Temple's bound with a proved gap for a 12-site piece of the triangular lattice in the Hubbard model

The sites, with one orbital each, lie on a triangular grid:

               1
 2   3   4   5   6
   7       8       9
        10  11  12

The 16 nearest-neighbour bonds are 2–3–4–5–6, 10–11–12, 1–5, 1–6, 2–7, 3–7, 4–8, 5–8, 6–9, 8–10, 8–11 and 9–12. The Hamiltonian is H = −t Σ hᵢⱼ + U Σ nᵢ↑nᵢ↓, where hᵢⱼ = Σσ (c†ᵢσ cⱼσ + h.c.) hops along a bond. Here t = 1 and U = 3, so energies are in units of t.

With five electrons and total spin 1/2, this finite lattice model has 8,580 multiplets, with energies E₀ ≤ E₁ ≤ …. We bound E₀ from both sides, using only products of the Hamiltonian with vectors.

Bounds are rounded outwards: lower ones (including Temple's ρ) down, and upper ones (the mean energies) up. Differences and percentages come from the printed numbers.

Temple's inequality says that a state with mean energy m and variance σ² gives E₀ ≥ m − σ²/(ρ − m), provided that m < ρ ≤ E₁. It follows from ⟨(H − E₀)(H − ρ)⟩ ≥ 0. A Ritz value for E₁ is an upper bound, so it can't serve as ρ. But the repulsion is positive, so no level Eⱼ falls as U grows, and at U = 0 all are known. The one-electron levels are −2.9792, −2.1189, −1.8794, −1.3871, −0.3838, 0.3473, 0.7726, 1, 1.2549, 1.5321, 1.8415 and 2. Listing their occupations from the lowest up, the free doublets begin:

level | occupations | energy
E₀ | 221 | −12.0756
E₁ | 212 | −11.8361
E₂ | 2201 | −11.5833
E₃–E₄ | 2111 | −11.3438
E₅ | 2021 | −11.1043
E₆ | 122 | −10.9758
E₇ | 2102 | −10.8515
E₈ | 2012 | −10.6120
E₉ | 22001 | −10.5800
E₁₀–E₁₁ | 1211 | −10.4835
E₁₂–E₁₃ | 21101 | −10.3405
E₁₄–E₁₅ | 1121 | −10.2440
E₁₆ | 20201 | −10.1010
E₁₇ | 1202 | −9.9912

The free E₁ gives ρ = −11.837, but at U = 3 the best trial state has m = −10.8876512, which is above it. So start from E₁₇ ≥ −9.992 and raise U in steps, with the start and the steps planned from the numerical low spectrum up to the final U. Eⱼ ≥ x means that at most j levels lie below x, so finding i of them in a window under x leaves at most j − i below the window, there and at all larger U. Residuals verify each value to 10⁻⁴ (0.5 s in all, without the planning).

U | known | eigenvalues found below that | conclusion
0.15 | E₁₇ ≥ −9.992 | −10.0032 | E₁₆ ≥ −10.004
0.5 | E₁₆ ≥ −10.004 | −10.0159, −10.0371, −10.0826, −10.1273, −10.2070, −10.2579, −10.3057, −10.3180 | E₈ ≥ −10.319
1.1 | E₈ ≥ −10.319 | −10.3302, −10.4335, −10.5123 | E₅ ≥ −10.513
2.3 | E₅ ≥ −10.513 | −10.5243 | E₄ ≥ −10.525
2.6 | E₄ ≥ −10.525 | −10.5391, −10.5444 | E₂ ≥ −10.545
3 | E₂ ≥ −10.545 | −10.6243 | E₁ ≥ −10.625

So ρ = −10.625 is valid at U = 3, whereas such a chain from E₁₄ or E₁₆ is estimated to end near −10.94 or −10.84. The trial states are Lanczos vectors grown from the free ground doublet, which has Σ⟨nᵢ↑nᵢ↓⟩ = 2×0.01973 + 2×0.06963 + 0.12674 + 0.03278 + 2×0.07404 + 2×0.03752 + 2×0.00304 = 0.56744, and so m ≈ −12.0756 + 3×0.56744. The tridiagonal matrix begins with −10.37, −2.45, 0.34, −0.95, −2.16 on its diagonal and 1.89, 2.65, 6.27, 4.39 beside it. Lehmann's bound is Temple's for the vector of the same Krylov space that makes it highest. Widths are shares of the 0.515 that m gains in all.

Lanczos steps | m ≥ E₀ | σ² | ρ − m | Temple | width | Lehmann | width
0 | −10.373 | 3.56 | −0.252 | no bound | – | no bound | –
1 | −10.7999 | 0.341 | 0.1749 | −12.75 | 379% | −12.62 | 353%
2 | −10.832 | 0.123 | 0.207 | −11.43 | 116% | −11.27 | 85%
3 | −10.852 | 0.0621 | 0.227 | −11.13 | 54% | −11.02 | 33%
4 | −10.863 | 0.0456 | 0.238 | −11.06 | 38% | −10.947 | 16%
6 | −10.8779 | 0.0276 | 0.2529 | −10.99 | 22% | −10.909 | 6.0%
8 | −10.884 | 0.0125 | 0.259 | −10.933 | 9.5% | −10.897 | 2.5%
10 | −10.88685 | 0.00345 | 0.26185 | −10.901 | 2.7% | −10.8913 | 0.86%
12 | −10.8874 | 0.000604 | 0.2624 | −10.8898 | 0.47% | −10.8887 | 0.25%
15 | −10.887606 | 0.000084 | 0.262606 | −10.88793 | 0.063% | −10.88775 | 0.028%
20 | −10.8876512 | 0.00001204 | 0.2626512 | −10.887698 | 0.0091% | −10.887665 | 0.0027%

Taking E₀ ≈ −10.8876512, after six steps the upper bound is off by 0.0098 and Temple's by 0.10. The inequality allows the admixed states to sit at ρ, 0.263 above E₀, while their typical excitation energy σ²/(m − E₀) is 0.0276/0.0098 ≈ 2.8. Temple's last bound is −10.887698, and Lehmann's best gives −10.887665 ≤ E₀ ≤ −10.8876512. This doublet is nondegenerate, with the next at least 0.2626512 higher.